Grand potential of free fermions on the simple cubic lattice with two types of bond at T = 1

The infinite simple cubic lattice has sites A and B in each cell (r₁,r₂,r₃). With a bare letter meaning cell 0, the bonds of type 1 are the translates of A–A(0,1,0), A–A(0,0,1), A–B, B–B(0,1,0) and B–B(0,0,1); those of type 2 are the translates of A–B(−1,0,0). Spinless fermions hop with the one-particle matrix h, whose elements are −2 on type 1 and −1 on type 2, at zero chemical potential. With Boltzmann's constant 1, bound W = −T ln 2 − Ω, where Ω is the grand potential per site.

Bounds are rounded outwards (lower ones down, upper ones up), and the gaps between them come from the printed numbers.

Over h's eigenvalues ε, Ω = ⟨ε⟩/2 − T⟨ln 2cosh(ε/2T)⟩. So W is the mean of g(x) = ln cosh((1/2)√x) over the spectrum of x = h². As a sum of T ln(1 + x/ν²) over Matsubara frequencies ν, g has derivatives of alternating sign. The largest absolute row sum of h is 11, so x ≤ 121.

Summing the squares in a row of hᵏ gives the diagonal of h²ᵏ.
h²: 5×2² + 1² = 21; h⁴: 21² + 8×8² + 8×4² + 2×2² = 1089; h⁶: 108² + 4×102² + 57² + 4×48² + 16×24² + 12×12² + 4×8² + 4² + 2² = 76965; h⁸: 1089² + 4×672² + 4×624² + 4×376² + 4×360² + 2×212² + 8×192² + 20×96² + 12×64² + 8×48² + 8×32² + 8×16² + 2×4² = 6280641.

For k = 0, 1, …, the moments mₖ = ⟨xᵏ⟩ begin 1, 21, 1089, 76965, 6280641, 555709941, 51806528001, 5011944283269. The means of (121 − x)xᵏ begin 100, 1452, 54804, 3032124, 204247620, 15434374860.

A Gauss, Radau or Lobatto rule replaces the spectrum by a few weighted nodes with the same moments up to order K, fixing none, one or both ends of x's range as nodes. The others are the roots of a polynomial that is orthogonal under the weight which vanishes at those ends. The rule integrates a Hermite interpolant of g, whose remainder has one sign, so rules with a node at 0 give lower bounds and the others upper bounds.
K = 1: Lobatto gives (100/121) g(0) + (21/121) g(121), so W ≥ 0.834.
   Gauss gives g(21), so W ≤ 1.609.
K = 2: Radau gives (72/121) g(0) + (49/121) g(363/7), so W ≥ 1.177.
   Radau gives 0.9391 g(363/25) + (81/1331) g(121) ≈ 1.159 + 0.293, so W ≤ 1.452.
K = 3: Lobatto gives 0.5085 g(0) + 0.4621 g(4567/121) + 0.02942 g(121) ≈ 0 + 1.100 + 0.141, so W ≥ 1.241.
   Gauss, from the roots of 27x² − 2254x + 17931, gives 0.8158 g(8.905) + 0.1842 g(74.58) ≈ 0.692 + 0.668, so W ≤ 1.360.
K = 4: Radau, from the roots of 5977x² − 667758x + 12722317, gives 0.4094 g(0) + 0.48569 g(24.367) + 0.10492 g(87.355) ≈ 0 + 0.8656 + 0.4176, so W ≥ 1.283.
   Radau, from the roots of 17563x² − 1164776x + 7287321, gives 0.7510 g(6.994) + 0.23318 g(59.326) + 0.01582 g(121) ≈ 0.5240 + 0.7365 + 0.0760, so W ≤ 1.337.
K = 5: Lobatto, from the roots of x² − 93.195x + 1429.3, gives 0.3609 g(0) + 0.48892 g(19.357) + 0.14072 g(73.838) + 0.009466 g(121) ≈ 0 + 0.7426 + 0.5071 + 0.0455, so W ≥ 1.295.
   Gauss, from the roots of 162761x³ − 23204823x² + 765601239x − 3334474137, gives 0.6630 g(5.122) + 0.27185 g(41.833) + 0.06518 g(95.62) ≈ 0.3563 + 0.6911 + 0.2735, so W ≤ 1.321.

Gaps are relative to the last row's midpoint, W ≈ 1.31, and some odd K are skipped.
K | W ≥ | W ≤ | gap/W
6 | 1.302 | 1.316 | 1.1%
7 | 1.3056 | 1.3120 | 0.49%
8 | 1.3074 | 1.3107 | 0.25%
10 | 1.30857 | 1.30944 | 0.066%
12 | 1.30887 | 1.30912 | 0.019%
14 | 1.308961 | 1.309030 | 0.0053%
These rules and 14 exact moments took 0.2 s. The high-temperature series begins 21/8 − 363/64 + 5131/192 − 11863433/71680 ≈ −141.8, with growing terms. At K = 8, knowing only x ≤ 242 gives W ≤ 1.3115, and having no ceiling W ≤ 1.3120, which multiply the gap by 1.2 and 1.4.

The derivatives of ½√x tanh(√x/2T) and of √x alternate too. At K = 14, the first gives the energy −1.75889 ≤ ⟨H − μN⟩ ≤ −1.75828 per site, hence for the entropy s = (⟨H − μN⟩ − Ω)/T, 0.24321 ≤ s ≤ 0.24390. The second gives −1.894 ≤ Ω ≤ −1.851 at T = 0.